The first electron miniband of an InGaAs-based superlattice with seven layers in 21 nm

At zero in-plane momentum, an electron's envelope u(z) has H = −(d/dz) p (d/dz) + V, with p = (38.1/m) meV nm² for a relative mass m. These model layers repeat without end:

layer | material | d (nm) | V (meV) | m
1 | In0.52Al0.48As | 2.5 | 520 | 0.075
2 | In0.53Ga0.47As | 3.5 | 0 | 0.043
3 | In0.52Al0.48As | 0.8 | 520 | 0.075
4 | In0.53Ga0.47As | 5 | 0 | 0.043
5 | InP | 1.2 | 240 | 0.08
6 | In0.52Al0.48As | 3 | 520 | 0.075
7 | In0.53Ga0.47As | 5 | 0 | 0.043

Enclose miniband 1 for all Bloch vectors, in meV.

All bounds are rounded outwards (lower ones down, upper ones up). Widths, gaps and percentages come from the printed bounds.

A free (Neumann) cut lets u jump, so it can only lower the levels. A hard (Dirichlet) one forces u = 0, and can only raise them. Neither leaves any dependence on the Bloch vector. Cutting all seven interfaces leaves boxes with levels V + p(jπ/d)², from j = 0 if free and j = 1 if hard. Here p ≈ 508, 886, 508, 886, 476.25, 508, 886 and pπ²/d² ≈ 802, 714, 7834, 350, 3264, 557, 350. Rounded outwards, the free levels start 0, 0 and the hard ones 350, 350.

Cutting through the middles of layers 1, 3 and 6 leaves three wells.

between layers | lowest free levels ≥ | lowest hard levels ≤
1 and 3 | 119.10 | 285.01
3 and 6 | 75.24, 372.37 | 140.35
6 and 1 | 110.94 | 138.51, 578.25

Sorted, these put miniband 1 in [75.24, 138.51] and miniband 2 above 110.94, which doesn't separate them.

Each level is certified by a count. A layer's solution with end values u and w gives ⟨H − E⟩ = a(u² + w²) − 2buw, where q = √(|E − V|/p), a = pq cot qd and b = pq/sin qd (hyperbolic if E < V). Adding these forms gives an exact Schur complement, a cyclic matrix in which neighbouring interfaces couple by −b (the last by +b if u is antiperiodic). So the levels below E number Σ ⌊qd/π⌋, over layers with E > V, plus that matrix's negative pivots (Wittrick–Williams).

By Floquet theory the bottom of miniband 1 is the first periodic level. At E = 89.77, with p and q unrounded in the later columns:

layer | E − V | q | qd | a | b
1 | −430.23 | 0.9203 | 2.301 | 476.981 | 94.627
2 | 89.77 | 0.3183 | 1.114 | 138.589 | 314.241
3 | −430.23 | 0.9203 | 0.736 | 745.785 | 581.067
4 | 89.77 | 0.3183 | 1.592 | −5.841 | 282.090
5 | −150.23 | 0.5616 | 0.674 | 455.223 | 368.348
6 | −430.23 | 0.9203 | 2.761 | 471.255 | 59.366
7 | 89.77 | 0.3183 | 1.592 | −5.841 | 282.090

From the interface before layer 1, the diagonal is 471.140, 615.570, 884.374, 739.944, 449.382, 926.478, 465.414 and the corner entry −282.090. These rounded entries have pivots 471, 597, 719, 270, 155, 50.7, 3.5, of the same signs as the exact ones, so the count is 0 + 0 = 0 and the bottom is above 89.77.

The top of miniband 1 is the first antiperiodic level. At E = 90.47:

layer | E − V | q | qd | a | b
1 | −429.53 | 0.9195 | 2.299 | 476.6290 | 94.7309
2 | 90.47 | 0.3195 | 1.118 | 137.6080 | 314.7961
3 | −429.53 | 0.9195 | 0.736 | 745.6112 | 581.1495
4 | 90.47 | 0.3195 | 1.598 | −7.6177 | 283.2290
5 | −149.53 | 0.5603 | 0.672 | 454.9584 | 368.4746
6 | −429.53 | 0.9195 | 2.759 | 470.8883 | 59.4524
7 | 90.47 | 0.3195 | 1.598 | −7.6177 | 283.2290

From the interface before layer 1, the diagonal is 469.0113, 614.2370, 883.2192, 737.9935, 447.3407, 925.8467, 463.2706 and the corner entry 283.2290. These rounded entries have pivots 469, 595, 717, 267, 147, −0.16, 506, of the same signs as the exact ones, so the count is 0 + 1 = 1 and the top is below 90.47.

Bisecting on the same count gives the levels for each choice of cut:

cut at | bottom ≥ | top ≤ | excess over the last row's width | time
every interface | 0 | 350 | 5.1×10⁴% | –
every barrier | 75.24 | 138.51 | 9083% | 0.3 s
middle of layer 1 only | 88.81 | 91.90 | 348% | 0.1 s on average
middle of layer 2 only | 78.4 | 107.0 | 4051% | –
middle of layer 3 only | 75.9 | 122.4 | 6649% | –
middle of layer 4 only | 87.6 | 122.0 | 4893% | –
middle of layer 5 only | 64.1 | 111.3 | 6751% | –
middle of layer 6 only | 89.41 | 91.02 | 134% | –
middle of layer 7 only | 89.716 | 90.527 | 18% | –
no cut | 89.778 | 90.467 | – | 81 ms

The free cut in layer 3 loses about 14 at the bottom. Adding γu² just after it and subtracting γu² just before it changes nothing in the uncut crystal, but makes the bound 83.831 at γ = 68, 88.946 at γ = 140 and 33.506 at γ = 270 meV nm. These γ are chosen from the uncut crystal's edge state, as about half, once and twice its p(du/dz)/u ≈ 135 there.

With no cut, the bottom is also at most 89.779 and the top at least 90.466, so the width lies in [0.687, 0.689]. Miniband 2 starts in [122.427, 122.428], so the gap above lies in [31.960, 31.962].